Onsager's bound for Y¹⁴⁺

In atomic units and in the continuum, 25 electrons around a fixed charge 39 have H = Σ (pᵢ²/2 − 39/rᵢ) + Σ 1/rᵢⱼ, with 300 pairs. Bound the lowest energy E.

Final and intermediate bounds are rounded outwards (lower ones down, upper ones up), with their coefficients rounded in the safe direction. Gaps and percentages come from the printed numbers.

1. Bare shells. The repulsion is positive and can be dropped. The levels −1521/(2n²), with 2n² places each, fill as 2, 8, 15, so E ≥ −(1521/2)·(2 + 8/4 + 15/9) = −8619/2 ≥ −4310.

2. Screened shells. Let v = δ/(e^(δr) − 1). Lowering the centrifugal 1/r² to v² + δv makes −39v solvable (Eckart), with levels −(39/n − nδ/2)²/2 for all ℓ < n. Once n²δ ≥ 78 a level counts as 0, which is higher. Their filled sum is at least
S = −(39 − δ/2)² − 4(39/2 − δ)² − (15/2)(13 − 3δ/2)² = −8619/2 + 975δ/2 − 169δ²/8.
A cloud with potential Q(1/r − v) turns p²/2 − 39/r into Q/39 of the screened operator plus 1 − Q/39 of the bare one, and each is filled separately.

3. One kernel for everything. The kernel w = 1/r − v has a positive Fourier transform (Mathieu's inequality), and w(0) = δ/2. So the w-energy of 25 unit charges and a central −Q, self-energies included, isn't negative: Σ 1/rᵢⱼ ≥ QΣ w(rᵢ) − (25 + Q²)δ/4. Here and below, the rows show the best Q from a scan of integers, and a few others.
Q = 12: E ≥ (4/13)S − (9/13)·4310 − (25/4 + 144/4)δ ≥ −4310 + 107.7δ − 6.5δ², at least −3864 for δ = 8.3.
Q = 17: E ≥ (17/39)S − (22/39)·4310 − (25/4 + 289/4)δ ≥ −4310 + 134δ − 9.209δ², at least −3823 for δ = 7.3.
Q = 25: E ≥ (25/39)S − (14/39)·4310 − (25/4 + 625/4)δ ≥ −4310 + 150δ − 13.55δ², at least −3895 for δ = 5.5.

4. Onsager's inequality. The kernel (1 − e^(−μr))/r < 1/r is positive definite, and completing its square about a potential u(r)/r with u(0) = 0 gives Σ 1/rᵢⱼ ≥ Σ u(rᵢ)/rᵢ − ½∫(u′² + u″²/μ²)dr − 25μ/2. For u = Q(1 − rv) the integral term is Q²(δ + δ³/(5μ²))(15 − π²)/36, and (15 − π²)/36 < 1/7. The best μ/δ is near (4Q²/875)^(1/3).
Q = 12, μ = 0.87δ: E ≥ (4/13)S − (9/13)·4310 − (144/7 + 144/(35·0.87²) + 25·0.87/2)δ ≥ −4310 + 113.1δ − 6.5δ², at least −3819 for δ = 8.7.
Q = 18, μ = 1.1δ: E ≥ (6/13)S − (7/13)·4310 − (324/7 + 324/(35·1.1²) + 25·1.1/2)δ ≥ −4310 + 157.3δ − 9.75δ², at least −3676 for δ = 8.1.
Q = 25, μ = 1.4δ: E ≥ (25/39)S − (14/39)·4310 − (625/7 + 625/(35·1.4²) + 25·1.4/2)δ ≥ −4310 + 196.6δ − 13.55δ², at least −3597 for δ = 7.3.
Q = 29, μ = 1.6δ: E ≥ (29/39)S − (10/39)·4310 − (841/7 + 841/(35·1.6²) + 25·1.6/2)δ ≥ −4310 + 212.9δ − 15.71δ², at least −3589 for δ = 6.8.

5. A trial state. For this bound, take the filling 1s² 2p⁶ 2s² 3d¹⁰ 3s² 3p³, which needn't be the atom's own. Average over determinants and drop exchange. By Newton's theorem each pair repels by at most ⟨1/r⟩ of its later member, so each subshell sees a point charge Z* and can be hydrogenic. Within a nodeless one there is a further factor 1 − C(4n, 2n)/16ⁿ, at most 5/8 for 1s, 0.73 for 2p and 0.78 for 3d. Some combination of hydrogenic 2p and 3p is orthogonal to the 2p already chosen, and serves as 3p with energy at most −Z*²/18; likewise for 2s and 3s.
1s²: Z* = 39 − 5/16 = 38.6875, energy −2·38.6875²/2 ≤ −1496
2p⁶: Z* = 39 − 2 − 2.5·0.73 = 35.175, energy −6·35.175²/8 ≤ −927
2s²: Z* = 39 − 8 − 0.5 = 30.5, energy −2·30.5²/8 ≤ −232
3d¹⁰: Z* = 39 − 10 − 4.5·0.78 = 25.49, energy −10·25.49²/18 ≤ −360
3s²: Z* = 39 − 20 − 0.5 = 18.5, energy −2·18.5²/18 ≤ −38
3p³: Z* = 39 − 22 − 1 = 16, energy −3·16²/18 ≤ −42
The sum gives E ≤ −3095.

Result: −3589 ≤ E ≤ −3095. Relative to the trial state's total binding, 3095, the gaps are 39.3% (no repulsion), 23.5% (Onsager, one kernel) and 16.0% (Onsager). Screening with Q = 29 closes 59.3% of the first gap.

Uncertified slack: at Q = 29 and δ = 6.8 the true one-particle levels are 1s² −666.2, 2s² −108.6, 2p⁶ −105.9, 3s² −23.1, 3p⁶ −21.0, 3d⁷ −16.6. They sum to about −2473, against (29/39)S − (10/39)·4310 ≈ −2571, so step 2 loses 98. A numerical mean field with exchange gives −3248, which is 153 below the trial bound. That leaves 243 of the gap 494 to Onsager's step and that estimate's own error.

Second case. Onsager's bound for Pm³⁶⁺. 25 electrons around a fixed charge 61 have H = Σ (pᵢ²/2 − 61/rᵢ) + Σ 1/rᵢⱼ, with 300 pairs.

1. Bare shells. The levels −3721/(2n²), with 2n² places each, fill as 2, 8, 15, so E ≥ −(3721/2)·(2 + 8/4 + 15/9) = −63257/6 ≥ −10543.

2. Screened shells. Their filled sum is at least
S = −(61 − δ/2)² − 4(61/2 − δ)² − (15/2)(61/3 − 3δ/2)² = −63257/6 + 1525δ/2 − 169δ²/8.

3. Onsager's inequality. The kernel (1 − e^(−μr))/r < 1/r is positive definite, and completing its square about a potential u(r)/r with u(0) = 0 gives Σ 1/rᵢⱼ ≥ Σ u(rᵢ)/rᵢ − ½∫(u′² + u″²/μ²)dr − 25μ/2. The best μ/δ is near (4Q²/875)^(1/3).
Q = 12, μ = 0.87δ: E ≥ (12/61)S − (49/61)·10543 − (144/7 + 144/(35·0.87²) + 25·0.87/2)δ ≥ −10543 + 113.1δ − 4.156δ², at least −9775 for δ = 14.
Q = 18, μ = 1.1δ: E ≥ (18/61)S − (43/61)·10543 − (324/7 + 324/(35·1.1²) + 25·1.1/2)δ ≥ −10543 + 157.3δ − 6.234δ², at least −9552 for δ = 13.
Q = 25, μ = 1.4δ: E ≥ (25/61)S − (36/61)·10543 − (625/7 + 625/(35·1.4²) + 25·1.4/2)δ ≥ −10543 + 196.6δ − 8.658δ², at least −9429 for δ = 11.
Q = 28, μ = 1.5δ: E ≥ (28/61)S − (33/61)·10543 − (784/7 + 784/(35·1.5²) + 25·1.5/2)δ ≥ −10543 + 209.2δ − 9.697δ², at least −9416 for δ = 11.

4. A trial state.
1s²: Z* = 61 − 5/16 = 60.6875, energy −2·60.6875²/2 ≤ −3682
2p⁶: Z* = 61 − 2 − 2.5·0.73 = 57.175, energy −6·57.175²/8 ≤ −2451
2s²: Z* = 61 − 8 − 0.5 = 52.5, energy −2·52.5²/8 ≤ −689
3d¹⁰: Z* = 61 − 10 − 4.5·0.78 = 47.49, energy −10·47.49²/18 ≤ −1252
3s²: Z* = 61 − 20 − 0.5 = 40.5, energy −2·40.5²/18 ≤ −182
3p³: Z* = 61 − 22 − 1 = 38, energy −3·38²/18 ≤ −240
The sum gives E ≤ −8496.

Result: −9416 ≤ E ≤ −8496. Relative to the trial state's total binding, 8496, the gaps are 24.1% (no repulsion) and 10.8% (Onsager). Screening with Q = 28 closes 55.1% of the first gap.

Uncertified slack: at Q = 28 and δ = 11 the true one-particle levels are 1s² −1713.4, 2s² −338.5, 2p⁶ −334.1, 3s² −110.6, 3p⁶ −107.2, 3d⁷ −100.1. They sum to about −7673, against (28/61)S − (33/61)·10543 ≈ −7866, so step 2 loses 193. A numerical mean field with exchange gives −8795, which is 299 below the trial bound. That leaves 428 of the gap 920 to Onsager's step and that estimate's own error.

Third case. Onsager's bound for W⁴⁹⁺. 25 electrons around a fixed charge 74 have H = Σ (pᵢ²/2 − 74/rᵢ) + Σ 1/rᵢⱼ, with 300 pairs.

1. Bare shells. The levels −2738/n², with 2n² places each, fill as 2, 8, 15, so E ≥ −2738·(2 + 8/4 + 15/9) = −46546/3 ≥ −15516.

2. Screened shells. Their filled sum is at least
S = −(74 − δ/2)² − 4(37 − δ)² − (15/2)(74/3 − 3δ/2)² = −46546/3 + 925δ − 169δ²/8.

3. Onsager's inequality. The kernel (1 − e^(−μr))/r < 1/r is positive definite, and completing its square about a potential u(r)/r with u(0) = 0 gives Σ 1/rᵢⱼ ≥ Σ u(rᵢ)/rᵢ − ½∫(u′² + u″²/μ²)dr − 25μ/2. The best μ/δ is near (4Q²/875)^(1/3).
Q = 12, μ = 0.87δ: E ≥ (6/37)S − (31/37)·15516 − (144/7 + 144/(35·0.87²) + 25·0.87/2)δ ≥ −15516 + 113.1δ − 3.426δ², at least −14584 for δ = 17.
Q = 18, μ = 1.1δ: E ≥ (9/37)S − (28/37)·15516 − (324/7 + 324/(35·1.1²) + 25·1.1/2)δ ≥ −15516 + 157.3δ − 5.139δ², at least −14313 for δ = 15.
Q = 25, μ = 1.4δ: E ≥ (25/74)S − (49/74)·15516 − (625/7 + 625/(35·1.4²) + 25·1.4/2)δ ≥ −15516 + 196.6δ − 7.137δ², at least −14163 for δ = 14.
Q = 28, μ = 1.5δ: E ≥ (14/37)S − (23/37)·15516 − (784/7 + 784/(35·1.5²) + 25·1.5/2)δ ≥ −15516 + 209.2δ − 7.994δ², at least −14148 for δ = 13.

4. A trial state.
1s²: Z* = 74 − 5/16 = 73.6875, energy −2·73.6875²/2 ≤ −5429
2p⁶: Z* = 74 − 2 − 2.5·0.73 = 70.175, energy −6·70.175²/8 ≤ −3693
2s²: Z* = 74 − 8 − 0.5 = 65.5, energy −2·65.5²/8 ≤ −1072
3d¹⁰: Z* = 74 − 10 − 4.5·0.78 = 60.49, energy −10·60.49²/18 ≤ −2032
3s²: Z* = 74 − 20 − 0.5 = 53.5, energy −2·53.5²/18 ≤ −318
3p³: Z* = 74 − 22 − 1 = 51, energy −3·51²/18 ≤ −433
The sum gives E ≤ −12977.

Result: −14148 ≤ E ≤ −12977. Relative to the trial state's total binding, 12977, the gaps are 19.6% (no repulsion) and 9.0% (Onsager). Screening with Q = 28 closes 53.9% of the first gap.

Uncertified slack: at Q = 28 and δ = 13 the true one-particle levels are 1s² −2564.0, 2s² −533.9, 2p⁶ −528.9, 3s² −188.6, 3p⁶ −184.6, 3d⁷ −176.3. They sum to about −12088, against (14/37)S − (23/37)·15516 ≈ −12317, so step 2 loses 229. A numerical mean field with exchange gives −13363, which is 386 below the trial bound. That leaves 556 of the gap 1171 to Onsager's step and that estimate's own error.